The saturation field of the ionic Hubbard model on the two-leg ladder

Spin-½ electrons move on an infinite one-dimensional lattice with sites A, B, C and D in each cell. Each cell's bonds, with the far end's cell offset in brackets, are of two types:
  α (legs): A–C, B–D, C–A(1), D–B(1)
  β (rungs): A–B, C–D
Each site has three bonds.

  H = −Σ_bonds t T_ij + Σ_sites [U d_i + ε n_i],

with T_ij = Σ_σ (c†_iσ c_jσ + h.c.), n_i = n_i↑ + n_i↓ and d_i = n_i↑ n_i↓. Here t = 1 and U = 2; ε = −3 on A and D; ε = 3 on B and C. There is n = 1 electron per site. A field adds −ω times the total Sᶻ. What is the least ω = ω_c at which the state with all spins up is a ground state?

Bounds are rounded outwards (lower ones down, upper ones up), and Lanczos's values of Δ up. Percentages come from the printed bounds.

A lower bound on ω_c. The polarized state cannot hop, and is an eigenstate of H with energy 0 per site. If one flipped spin changes H by Δ, a dilute gas of them wins for ω < −Δ. Apply S⁻_A − S⁻_B − S⁻_C + S⁻_D, summed over the cells R with phase exp(ikR) at k = 0. Lanczos's recursion from this state has the diagonal elements 0, 2, 2, 2, 2 and squared couplings 12, 148/3, 248/111, 57180/1147. Two vectors give Δ = 1 − √(1 + 12) ≤ −2.6055, and further ones −6.0796, −6.1804 and −6.4215.
A larger basis has every configuration, up to translation, that H reaches in a few steps from a flip within one site. With 160 of them, the lowest Δ is about −6.536 at k = 0, −6.512 at π/6, −6.442 at π/3, −6.327 at π/2, −6.173 at 2π/3, −5.985 at 5π/6 and −5.773 at π. At k = 0 the proved bounds are:
steps | configurations | ω_c is at least
1 | 16 | 5.2505
2 | 32 | 6.0875
3 | 48 | 6.3492
4 | 64 | 6.4463
6 | 96 | 6.5109
9 | 144 | 6.5333
12 | 192 | 6.5384
The flip can also fall apart. A hole at k = 0 changes H by at most −4.2426, and a distant down electron at k = 0 by at most −2.2426, so ω_c ≥ 6.4852, which is no better.

An upper bound. Spread the terms of one cell of H − ωSᶻ − μ Σ n_i over equivalent places in a cluster operator h, or in several (I, II, …). The whole is then a positive sum of symmetric copies of these, so if all spins up is lowest in each, it is an exact ground state. The table has the least ω for which this was proved, with each type of term's total shared equally and with the shares optimized. In equal sharing, each of several clusters counts once for every symmetric copy that it has per cell. The equivalent sites are A ~ D and B ~ C. Sites are named by position, so B1 is site B of cell 1.
row | sites | bonds | equal weights | optimized | excess over 6.5384 | seconds
(a) | A0 B0; A0 C0 | 1β; 1α | 7.066 | 7.066 | 8.1% | <0.1
(b) | A0 B0 C0 | 1α 1β | 7.129 | 6.821 | 4.3% | <0.1
(c) | A0 B0 C0 D0 | 2α 2β | 6.797 | 6.797 | 4.0% | <0.1
(d) | A0 C0 D0 A1 | 2α 1β | 6.717 | 6.717 | 2.7% | <0.1
(e) | A0 B0 C0 D0 A1 | 3α 2β | 6.905 | 6.706 | 2.6% | 0.3
(f) | A0 B0 C0 D0 A1 B1 | 4α 3β | 6.906 | 6.695 | 2.4% | 0.8
(g) | A0 B0 C0 D0 A1 B1 C1 | 5α 3β | 6.995 | 6.655 | 1.8% | 4

Row (a), with sites numbered from 1 as listed, has bonds β 12 in I and α 12 in II. At ω = 7.07 and μ = 0.711, take
  h on I = −2 T_12 + 1.333 d_1 + 1.333 d_2 − 2.474 n_1 + 1.526 n_2 − 4.713 Sᶻ_1 − 4.713 Sᶻ_2.
  h on II = −4 T_12 + 2.667 d_1 + 2.667 d_2 − 4.948 n_1 + 3.052 n_2 − 9.427 Sᶻ_1 − 9.427 Sᶻ_2.
All spins up has −5.661 and −11.323. With Sᶻ lower by ½, 1, 3/2, … the lowest levels exceed that by about 0.002, 0.002, 4.72, 9.43 on I; 0.005, 0.006, 9.43, 18.85 on II. So ω_c ≤ 7.07. The table's 7.066 has a separate certificate, not shown, with less rounded coefficients.

Row (b) has bonds α 13, β 12. At ω = 6.83 and μ = 0.835, take
  h = −4 T_13 − 2 T_12 + 4 d_1 + 1.783 d_2 + 2.217 d_3 − 7.67 n_1 + 1.369 n_2 + 2.961 n_3 − 13.66 Sᶻ_1 − 4.281 Sᶻ_2 − 9.379 Sᶻ_3.
All spins up has −17. The levels exceed that by about 0.004, 0.01, 0.81, 5.03, 15.24, 27.32. So ω_c ≤ 6.83. The table's 6.821 has a separate certificate.

Row (c) has bonds α 13 24, β 12 34. At ω = 6.8 and μ = 0.846, take
  h = −4(T_13 + T_24)/2 − 2(T_12 + T_34)/2 + 4(d_1 + d_4)/2 + 4(d_2 + d_3)/2 − 7.692(n_1 + n_4)/2 + 4.308(n_2 + n_3)/2 − 13.6(Sᶻ_1 + Sᶻ_4)/2 − 13.6(Sᶻ_2 + Sᶻ_3)/2.
All spins up has −16.984. The levels exceed that by about 0.003, 0.003, 0.90, 2.03, 7.70, 13.60, 20.40, 27.20. So ω_c ≤ 6.8. The table's 6.797 has a separate certificate.

Row (d) has bonds α 12 24, β 23. At ω = 6.72 and μ = 1.116, take
  h = −4(T_12 + T_24)/2 − 2 T_23 + 2.667(d_1 + d_4)/2 + 1.333 d_3 + 4 d_2 − 5.488(n_1 + n_4)/2 − 2.744 n_3 + 3.768 n_2 − 8.96(Sᶻ_1 + Sᶻ_4)/2 − 4.48 Sᶻ_3 − 13.44 Sᶻ_2.
All spins up has −17.904. The levels exceed that by about 0.001, 0.004, 0.66, 1.34, 5.02, 8.70, 15.39, 26.88. So ω_c ≤ 6.72. The table's 6.717 has a separate certificate.

Row (g) is best, and equal weights reach only 6.717. Result: 6.5384 ≤ ω_c ≤ 6.655. So no larger complex can lie more than 0.1166 per flip below the best of the trial states. The upper bound comes from row (g), by a separate certificate that is not shown.